Onsager's bound for 29 ions in a round harmonic trap

29 classical point ions move in three dimensions: 4 of kind A (charge q = 1, stiffness s = 1) and 25 of kind B (charge q = 3, stiffness s = 4). A pair at distance r has the energy qq′/r, and the trap gives each particle qsρ²/2, where ρ is its distance from the centre. Enclose the lowest energy E₀.

Bounds are rounded outwards (lower ones down, upper ones up). Percentage gaps come from the printed bounds.

Onsager's idea is to smear each charge over a ball of radius a. By Newton's theorem that can only lower the repulsions, and it adds the self-energy 3q²/(5a). The result is a charged fluid, whose energy is convex in its density, so it can't lie below the fluid's equilibrium.

The fluid. A layer that encloses the charge y balances at ρ³ = y/s, and adds (3/2)(sy²)^(1/3) per unit charge, whose integral is 0.9(sy⁵)^(1/3). Stiffer kinds lie inside, with empty gaps between them.
kind | y | ρ | energy
B | 0 to 75 | 0 to 2.657 | 1905.60
A | 75 to 79 | 4.217 to 4.291 | 108.59
The total is 2014.19.

Smearing also raises a particle's trap energy by (3/10)qsa². The two costs are least at a³ = q/s, when the ball has the fluid's density, and then total 0.9q²/a. The table uses the unrounded a.
kind | a | cost each | cost in all
A | 1 | 0.9 | 3.60
B | 0.9086 | 8.9152 | 222.88
Subtracting 226.48 gives E₀ ≥ 1787.71.

The best of 300 numerical descents gives 1787.71 ≤ E₀ ≤ 1795.53. Its particles lie at these ρ:
kind | fluid | crystal | 2a | median distance to the nearest particle of any kind
A | 4.22–4.29 | 4 at 4.21–4.22 | 2.00 | 2.57
B | 0.00–2.66 | 2 at 0.60–0.61, 23 at 1.94–2.08 | 1.82 | 1.42

Overlapping balls account for 13.1% of the gap (uncertified, from unrounded values): 73 BB pairs within 1.82, the closest at 1.21. The rest is the smeared crystal's energy above the fluid's. Relative to the correlation energy, 218.7, by which the crystal undercuts the 2014.19 of the fluid, the gap is 3.6%. Other shapes, each at its best size, do no better:
smearing | lower bound | gap
hollow spheres | 1776.4 | 8.7%
Gaussian clouds | 1780.0 | 7.1%
balls of one radius, 0.91 | 1787.67 | 3.6%

By the virial theorem the trap holds a third of E₀, so in any ground state its energy is between 595.90 and 598.51.